Completing the square for a particle on the 4-sphere

(a) A particle on the unit 4-sphere has H = −∇² + V with V = −2 cos θ − 10 cos²θ (ħ²/2m = 1), where θ is the angle from a pole. E₀ is its lowest energy. Bound E₀ from below by factorizing H, and from above by a trial state.
(b) As in (a), with V = −10 cos θ − 10 cos²θ.

Bounds are rounded outwards (lower ones down, upper ones up). Gaps, and the percentages by which bounds miss, come from the rounded numbers as printed.

(a) The ground state has no node, so work among functions of θ alone. Here ∇²ψ = ψ″ + 3ψ′ cot θ, with weight sin³θ. With c = cos θ ∈ [−1, 1], V = −10c² − 2c.

For real W(θ), integrating ‖ψ′ + Wψ‖² by parts gives H = A†A + U, with A = d/dθ + W and U = V + div W − W², where div W = W′ + 3W cot θ. As A†A ≥ 0, E₀ ≥ inf U, and a number lies under U if the difference can be written with no negative term.

With W = ac sin θ, U = a²c⁴ + (−a² + 5a − 10)c² − 2c − a, and inf U is largest near a = 2.44. For W = (5c/2) sin θ,
  div W = 25c²/2 − 5/2 and W² = 25c²/4 − 25c⁴/4
  U = 25c⁴/4 − 15c²/4 − 2c − 5/2
  U + 43/10 = 25c⁴/4 − 15c²/4 − 2c + 9/5 = (25/4)(c² − 2/5)² + (5/4)(c − 4/5)² ≥ 0
so E₀ ≥ −43/10 = −4.3.

With W = (bc + a) sin θ, U = b²c⁴ + 2abc³ + (a² − b² + 5b − 10)c² + (−2ab + 4a − 2)c − a² − b, and inf U is largest near a = 0.716 and b = 1.79. For W = (9c/5 + 3/5) sin θ,
  div W = 9c² + 12c/5 − 9/5 and W² = −81c⁴/25 − 54c³/25 + 72c²/25 + 54c/25 + 9/25
  U = 81c⁴/25 + 54c³/25 − 97c²/25 − 44c/25 − 54/25
  U + 19/5 = (81/25)(c² + c/3 − 7/10)² + (37/125)(c − 31/74)² + 21/46250 ≥ 0
so E₀ ≥ −19/5 = −3.8.

Upper bound. The mean energy of any trial state is at least E₀. Take ψ = 1 + c, so that ψ′ = −sin θ. Averaging over the normalized measure, ⟨cⁿ⁺²⟩/⟨cⁿ⟩ = (n + 1)/(n + 5) and odd moments vanish, so ⟨c²⟩ = 1/5 and ⟨c⁴⟩ = 3/35. Then
  norm = ⟨c² + 2c + 1⟩ = 1/5 + 1 = 6/5
  kinetic = ⟨−c² + 1⟩ = −1/5 + 1 = 4/5
  potential = ⟨−10c⁴ − 22c³ − 14c² − 2c⟩ = −6/7 − 14/5 = −128/35
and E₀ ≤ (4/5 − 128/35)/(6/5) = −50/21 < −2.38.

A more flexible state does better. Take ψ = 1 + c + 2c², so that ψ′ = (−4c − 1) sin θ. With ⟨c⁶⟩ = 1/21 as well,
  norm = ⟨4c⁴ + 4c³ + 5c² + 2c + 1⟩ = 12/35 + 1 + 1 = 82/35
  kinetic = ⟨−16c⁴ − 8c³ + 15c² + 8c + 1⟩ = −48/35 + 3 + 1 = 92/35
  potential = ⟨−40c⁶ − 48c⁵ − 58c⁴ − 30c³ − 14c² − 2c⟩ = −40/21 − 174/35 − 14/5 = −1016/105
and E₀ ≤ (92/35 − 1016/105)/(82/35) = −370/123 < −3.00.

So −3.80 ≤ E₀ ≤ −3.00, a gap of 9.0% of the zero-point energy (8.85). Numerically (uncertified) E₀ ≈ −3.149. On the same scale the lower bounds −4.30 and −3.80 miss it by 13% and 7.4%, and the upper bounds −2.38 and −3.00 by 8.7% and 1.7%. In the numerical state, and for the last W, ⟨A†A⟩ makes up 10% of E₀ + 19/5 and ⟨U + 19/5⟩ the other 90%.

(b) With c = cos θ ∈ [−1, 1], V = −10c² − 10c.

With W = ac sin θ, U = a²c⁴ + (−a² + 5a − 10)c² − 10c − a, and inf U is largest near a = 3.27. For W = 3c sin θ,
  div W = 15c² − 3 and W² = 9c² − 9c⁴
  U = 9c⁴ − 4c² − 10c − 3
  U + 10 = 9c⁴ − 4c² − 10c + 7 = 9(c² − 3/5)² + (34/5)(c − 25/34)² + 71/850 ≥ 0
so E₀ ≥ −10.

With W = (bc + a) sin θ, U = b²c⁴ + 2abc³ + (a² − b² + 5b − 10)c² + (−2ab + 4a − 10)c − a² − b, and inf U is largest near a = 2.55 and b = 0.470. For W = (c/2 + 51/20) sin θ,
  div W = 5c²/2 + 51c/5 − 1/2 and W² = −c⁴/4 − 51c³/20 − 2501c²/400 + 51c/20 + 2601/400
  U = c⁴/4 + 51c³/20 − 499c²/400 − 47c/20 − 2801/400
  U + 333/40 = (c − 7/10)²[(c + 1)(c/4 + 53/20) + 119/3600] + (1/144)(c − 53/50)² ≥ 0
so E₀ ≥ −333/40 > −8.33.

Upper bound. Take ψ = 1 + 2c, so that ψ′ = −2 sin θ. Averaging over the normalized measure, ⟨cⁿ⁺²⟩/⟨cⁿ⟩ = (n + 1)/(n + 5) and odd moments vanish, so ⟨c²⟩ = 1/5 and ⟨c⁴⟩ = 3/35. Then
  norm = ⟨4c² + 4c + 1⟩ = 4/5 + 1 = 9/5
  kinetic = ⟨−4c² + 4⟩ = −4/5 + 4 = 16/5
  potential = ⟨−40c⁴ − 80c³ − 50c² − 10c⟩ = −24/7 − 10 = −94/7
and E₀ ≤ (16/5 − 94/7)/(9/5) = −358/63 < −5.68.

A more flexible state does better. Take ψ = 1 + 5c + 6c², so that ψ′ = (−12c − 5) sin θ. With ⟨c⁶⟩ = 1/21 as well,
  norm = ⟨36c⁴ + 60c³ + 37c² + 10c + 1⟩ = 108/35 + 37/5 + 1 = 402/35
  kinetic = ⟨−144c⁴ − 120c³ + 119c² + 120c + 25⟩ = −432/35 + 119/5 + 25 = 1276/35
  potential = ⟨−360c⁶ − 960c⁵ − 970c⁴ − 470c³ − 110c² − 10c⟩ = −120/7 − 582/7 − 22 = −856/7
and E₀ ≤ (1276/35 − 856/7)/(402/35) = −1502/201 < −7.47.

So −8.33 ≤ E₀ ≤ −7.47, a gap of 7.2% of the zero-point energy (11.9). Numerically (uncertified) E₀ ≈ −8.137. On the same scale the lower bounds −10.00 and −8.33 miss it by 16% and 1.6%, and the upper bounds −5.68 and −7.47 by 21% and 5.6%. In the numerical state, and for the last W, ⟨A†A⟩ makes up 3% of E₀ + 333/40 and ⟨U + 333/40⟩ the other 97%.